Temple's bound by hand for the lowest Pᵉ level of charges −2, −1, +4 with masses 4, 1, 20

Particles 1, 2 and 3 have charges −2, −1, +4 and masses 4, 1, 20, and move in continuous space. With ħ = 1,
H = p₁²/8 + p₂²/2 + p₃²/40 − 8/r₁ − 4/r₂ + 2/r₁₂,
where r₁ and r₂ are measured from particle 3 and p₃ = −p₁ − p₂.
The Pᵉ sector has L = 1 and even parity. It has no s orbitals, so its continuum starts at E∞ = −80/3, the 2p energy of the pair (1, 3), whose reduced mass is 10/3. Enclose its lowest level E₁ with a single exponential, relative to the binding energy B = E∞ − E₁.

Bounds are rounded outwards (lower ones down, upper ones up). Gaps and the final percentages come from the printed numbers.

Removing the recoil. Particle 3's kinetic energy and a share of particle 1's attraction form a hydrogenic problem, with no s wave in this sector, so p₃²/40 − 1.33/r₁ ≥ −20 × 1.33²/8. That leaves an atom with a fixed centre:
H ≥ H′ = p₁²/8 + p₂²/2 − 6.67/r₁ − 4/r₂ + 2/r₁₂ − 4.42225

The next level. Removing the positive term 2/r₁₂ lowers the first levels to −28.6667 (2p2p), −27.555588… (2p3p), −27.1667 (2p4p) and −26.9867 (2p5p). On 2p2p, 2p3p and 2p4p, r₁₂ has the matrix D ≈ [1.26662, −0.438344, −0.182816; −0.438344, 3.13242, −0.938067; −0.182816, −0.938067, 5.75419], and by Cauchy–Schwarz 1/r₁₂ is at least the operator that is D⁻¹ on them and 0 elsewhere (Bazley's projection). Adding 2D⁻¹ to their energies gives [−26.982142, 0.264683, 0.096669; 0.264683, −26.842745, 0.124619; 0.096669, 0.124619, −26.795740], with eigenvalues −27.1862, −26.8934 and −26.5411. 2p5p and the higher states stay put, so, rounding down, E₂ ≥ −26.987. With no level in between, (H − E₁)(H + 26.987) ≥ 0, which is Temple's E₁ ≥ ⟨H⟩ − σ²/(−26.987 − ⟨H⟩) for a state with ⟨H⟩ < −26.987 and variance σ².

An uncorrelated function. Take φ = A exp(−13.3r₁ − 0.8r₂), with wⱼ = xⱼ + iyⱼ, A = w₁z₂ − z₁w₂ and θᵢ the angle at particle i:
Hφ/φ = −26.8695 − 0.02/r₁ − 2.32/r₂ + 2/r₁₂ − 0.532 cos θ₃.
Here ⟨1/r₁⟩ = 6.65, ⟨1/r₂⟩ = 0.4, ⟨1/r₁₂⟩ ≈ 0.3985784 and ⟨cos θ₃⟩ = 0, so ⟨H⟩ ≈ −26.86950 − 0.13300 − 0.92800 + 0.79716 = −27.13334, which rounds up to −27.1333. Also ⟨1/r₁₂²⟩ ≈ 0.2111390, ⟨1/r₁²⟩ = 17689/300, ⟨1/(r₁r₁₂)⟩ ≈ 2.653671, ⟨1/r₂²⟩ = 16/75, ⟨1/(r₂r₁₂)⟩ ≈ 0.2113786, ⟨cos² θ₃⟩ = 0.2 and ⟨cos θ₃/r₁₂⟩ ≈ 0.007811609. The covariances of 1/r₁, 1/r₂, 1/r₁₂ and cos θ₃ are
[14.741, 0, 0.0031246, 0; 0, 0.053333, 0.051947, 0; 0.0031246, 0.051947, 0.052274, 0.0078116; 0, 0, 0.0078116, 0.20000].
Weighted by the coefficients in Hφ/φ, the diagonal gives 0.005896 + 0.287060 + 0.209096 + 0.056605 and the cross terms −0.498941, so σ² ≈ 0.059716. Subtracting 0.059716/0.1463 gives −27.5415 ≤ E₁ ≤ −27.1333.

A correlated function. Take φ = A exp(−13.3r₁ − 0.8r₂ − 0.1r₁₂):
Hφ/φ = −26.87575 − 0.02/r₁ − 2.32/r₂ + 2.25/r₁₂ − 0.3325 cos θ₁ − 0.08 cos θ₂ − 0.532 cos θ₃.
Here ⟨1/r₁⟩ ≈ 6.65299, ⟨1/r₂⟩ ≈ 0.449776, ⟨1/r₁₂⟩ ≈ 0.448209, ⟨cos θ₁⟩ ≈ 0.0598811, ⟨cos θ₂⟩ ≈ 0.995523 and ⟨cos θ₃⟩ ≈ 0.00748514, so ⟨H⟩ ≈ −26.875750 − 0.133060 − 1.043480 + 1.008470 − 0.019910 − 0.079642 − 0.003982 = −27.147354, which rounds up to −27.1473. The covariances of 1/r₁, 1/r₂, 1/r₁₂, cos θ₁, cos θ₂ and cos θ₃ are
[14.749, 4.9129e-4, 0.0039303, −0.079293, 0.0098257, −0.0099117; 4.9129e-4, 0.067312, 0.065341, 0.0098257, −0.0018091, −1.3602e-5; 0.0039303, 0.065341, 0.066015, −1.0699e-4, −0.0017787, 0.0098257; −0.079293, 0.0098257, −1.0699e-4, 0.19955, −2.6747e-4, −0.19823; 0.0098257, −0.0018091, −0.0017787, −2.6747e-4, 1.3511e-4, −2.7204e-4; −0.0099117, −1.3602e-5, 0.0098257, −0.19823, −2.7204e-4, 0.20007].
Weighted by the coefficients in Hφ/φ, the diagonal gives 0.005900 + 0.362300 + 0.334201 + 0.022061 + 0.0000009 + 0.056625 and the cross terms −0.762138, so σ² ≈ 0.01895. Subtracting 0.01895/0.1603 gives −27.2656 ≤ E₁ ≤ −27.1473.

For scale, a separate calculation with 111 Hylleraas terms gives −27.1505129 ≤ E₁ ≤ −27.1505107, whose upper end gives B ≈ 0.484. These are several choices of exp(−αr₁ − βr₂ + γr₁₂), some tuned on a coarse grid:
choice | α, β, γ | E₁ ≤ | σ² | E₁ ≥ | gap/B
hydrogenic | 40/3, 1.9047…, 0 | −26.7025 | 1.22 | none, as ⟨H⟩ > −26.987 | –
tuned for ⟨H⟩ at γ = 0 | 13.3, 1, 0 | −27.1470 | 0.0770 | −27.629 | 1.0
tuned for Temple at γ = 0 | 13.3, 0.8, 0 | −27.1333 | 0.059716 | −27.5415 | 0.84
tuned for ⟨H⟩ | 13.3, 0.8, −0.15 | −27.1496 | 0.02054 | −27.2760 | 0.26
tuned for Temple | 13.3, 0.8, −0.1 | −27.1473 | 0.01895 | −27.2656 | 0.24
exact cusps | 40/3, 1.9047…, 0.8 | −27.00375 | 3.03 | −208 | 370

One more term, ψ = (1 + t f) A exp(−13.3r₁ − 0.8r₂ − 0.1r₁₂), with t chosen for the lower bound:
f | t | E₁ ≤ | σ² | E₁ ≥ | gap/B
r₁₂ | −0.02 | −27.1486 | 0.01766 | −27.2579 | 0.23
r₁₂² | −0.005 | −27.1489 | 0.01621 | −27.2491 | 0.21
r₁r₂ cos θ₃ | 0.0096 | −27.14746 | 0.01612 | −27.2480 | 0.21
(r₁ − r₂)² | 0.0056 | −27.1450 | 0.01397 | −27.2335 | 0.18
r₁r₂ | −0.009 | −27.1475 | 0.01495 | −27.2407 | 0.19
r₁ | −0.029 | −27.1474 | 0.01448 | −27.2377 | 0.19
r₂² | 0.018 | −27.1366 | 0.01767 | −27.2548 | 0.24
(r₁₂ − r₂) | −0.02 | −27.1473965 | 0.0176442 | −27.2575 | 0.23
The table leaves out f = r₂, which removes under 3% of the lower bound's error. For f = (r₁ − r₂)², in Lehmann's form, E₁ ≥ −26.987 + ‖(H + 26.987)ψ‖²/⟨ψ|H + 26.987|ψ⟩ ≈ −26.987 − (0.044665 − 1.2773t + 165.62t²)/(0.16035 + 2.3366t − 4.1936t²), which at t = 0.0056 is at least −27.2335.

Measured from −27.1505107, that function's upper bound is 1.1% of B higher and its lower bound 17% lower, against 310% without repulsion. Bazley's small matrix itself gives E₁ ≥ −27.187, which is 7.5% lower, and so beats every Temple bound from these one- and two-term functions.